Sharing the kinetic energy among the terms of the potential −2/r^(3/2) − 2/√r + r

In the continuum in three dimensions, H = −∇² + V(r) (ħ = 1, mass ½), with V(r) = −2/r^(3/2) − 2/√r + r. Bound the lowest level E for ℓ = 1, ℓ = 3 and ℓ = 5 by splitting H into three one-term problems. Errors, in brackets, are relative to the kinetic energy.

Bounds are rounded outwards (lower ones down, upper ones up), and the scaled levels ε are rounded down. Errors come from the printed numbers.

Give each term a share x of T = −∇². The lowest level of a sum is at least the sum of the lowest levels, which by scaling are 16ε/x³ for −2/r^(3/2), 2^(4/3) ε/x^(1/3) for −2/√r and x^(1/3) ε for r. Each ε is the level for coefficients of unit size. It depends on λ, where the centrifugal term is (λ² − ¼)/r². Validated node counts bound ε from below. The best shares make ⟨T⟩ equal in the pieces' own ground states. Next, λ²/r² can have its own shares y, so that a piece's kinetic part is proportional to x(−d²/dr² − 1/(4r²)) + yλ²/r², and its own λ is λ√(y/x). The best y make the pieces agree on ⟨1/r²⟩ too. Moments are uncertified, as is a piece's slack, which is its energy in the true state minus its lowest level. Errors are measured from the middle of the true level's interval.

For ℓ = 1, λ = 1.5, and the true level has 0.77067 < E < 0.77068, ⟨T⟩ ≈ 2.30 and ⟨1/r²⟩ ≈ 0.734. With ε = −0.00265371, −0.286611 and 3.36125, equal shares give −1.146 − 1.042 + 2.331, or E ≥ 0.14 (27%), and ⟨T⟩ ≈ 10.3, 1.04 and 2.33. Shares 0.484, 0.182 and 0.334 give −0.3745 − 1.2744 + 2.3321, or E ≥ 0.683 (3.8%), with ⟨T⟩ ≈ 2.32, 2.33 and 2.33, and ⟨1/r²⟩ ≈ 0.840, 0.734 and 0.653. With both kinds of share:
term | x | y | own λ | ε | level | ⟨1/r²⟩ | share of slack
−2/r^(3/2) | 0.21 | 0.57 | 2.4713 | −0.00020942 | −0.36181 | 0.743 | 56%
−2/√r | 0.2 | 0.177 | 1.4111 | −0.29491 | −1.27073 | 0.739 | 7%
r | 0.59 | 0.253 | 0.98226 | 2.854 | 2.39371 | 0.739 | 37%
This sums to E ≥ 0.7611 (0.42%), so y removes 89% of the error. The radial function r exp(−½r/b) has ⟨H⟩ ≈ 0.25/b² − 0.276946/b^(3/2) − 0.969311/√b + 5b. At b = 0.326 that is 2.3524 − 1.4879 − 1.6977 + 1.6300, so E ≤ 0.797 (1.1%). The radial function r exp(−½(r/b)^1.2) has ⟨H⟩ ≈ 0.563883/b² − 0.499468/b^(3/2) − 1.19121/√b + 3.231866b. At b = 0.495 that is 2.30133 − 1.43417 − 1.69311 + 1.59977, so E ≤ 0.7739 (0.14%).

For ℓ = 3, λ = 3.5, and the true level has 3.490453 < E < 3.490454, ⟨T⟩ ≈ 2.13 and ⟨1/r²⟩ ≈ 0.143. With ε = −0.000032362, −0.184006 and 5.05092, equal shares give −0.014 − 0.669 + 3.502, or E ≥ 2.81 (32%), and ⟨T⟩ ≈ 0.126, 0.669 and 3.50. Shares 0.164, 0.139 and 0.697 give −0.1174 − 0.8951 + 4.4783, or E ≥ 3.465 (1.2%), with ⟨T⟩ ≈ 2.15, 2.15 and 2.14, and ⟨1/r²⟩ ≈ 0.159, 0.149 and 0.140. With both kinds of share:
term | x | y | own λ | ε | level | ⟨1/r²⟩
−2/r^(3/2) | 0.038 | 0.184 | 7.7017 | −0.000000386491 | −0.112696 | 0.143
−2/√r | 0.096 | 0.149 | 4.3604 | −0.162134 | −0.892258 | 0.143
r | 0.866 | 0.667 | 3.0717 | 4.71544 | 4.494639 | 0.143
This sums to E ≥ 3.48968 (0.036%), so y removes 97% of the error. The radial function r³ exp(−½(r/b)^1.5) has ⟨H⟩ ≈ 1.823601/b² − 0.4/b^(3/2) − 1.1442204/√b + 3.241958b. At b = 0.925 that is 2.131309 − 0.449622 − 1.189704 + 2.998811, so E ≤ 3.49080 (0.016%).

For ℓ = 5, λ = 5.5, and the true level has 5.2412059 < E < 5.2412060, ⟨T⟩ ≈ 2.48 and ⟨1/r²⟩ ≈ 0.0714. With ε = −0.00000262734, −0.141309 and 6.49301, equal shares give −0.001 − 0.514 + 4.502, or E ≥ 3.98 (51%), and ⟨T⟩ ≈ 0.0102, 0.514 and 4.50. Shares 0.0844, 0.102 and 0.8136 give −0.0699 − 0.7621 + 6.0615, or E ≥ 5.229 (0.49%), with ⟨T⟩ ≈ 2.49, 2.49 and 2.48, and ⟨1/r²⟩ ≈ 0.0773, 0.0740 and 0.0709. With both kinds of share:
term | x | y | own λ | ε | level | ⟨1/r²⟩
−2/r^(3/2) | 0.017 | 0.0915 | 12.760 | −0.000000020749 | −0.067573 | 0.0713
−2/√r | 0.062 | 0.108 | 7.2590 | −0.11939 | −0.760112 | 0.0715
r | 0.921 | 0.8005 | 5.1276 | 6.23744 | 6.068662 | 0.0714
This sums to E ≥ 5.24097 (0.0095%), so y removes 98% of the error. The radial function r⁵ exp(−½(r/b)^1.6) has ⟨H⟩ ≈ 3.0450193/b² − 0.31602563/b^(3/2) − 1.066716/√b + 3.65099698b. At b = 1.11 that is 2.4714060 − 0.2702327 − 1.0124820 + 4.0526066, so E ≤ 5.241298 (0.0037%).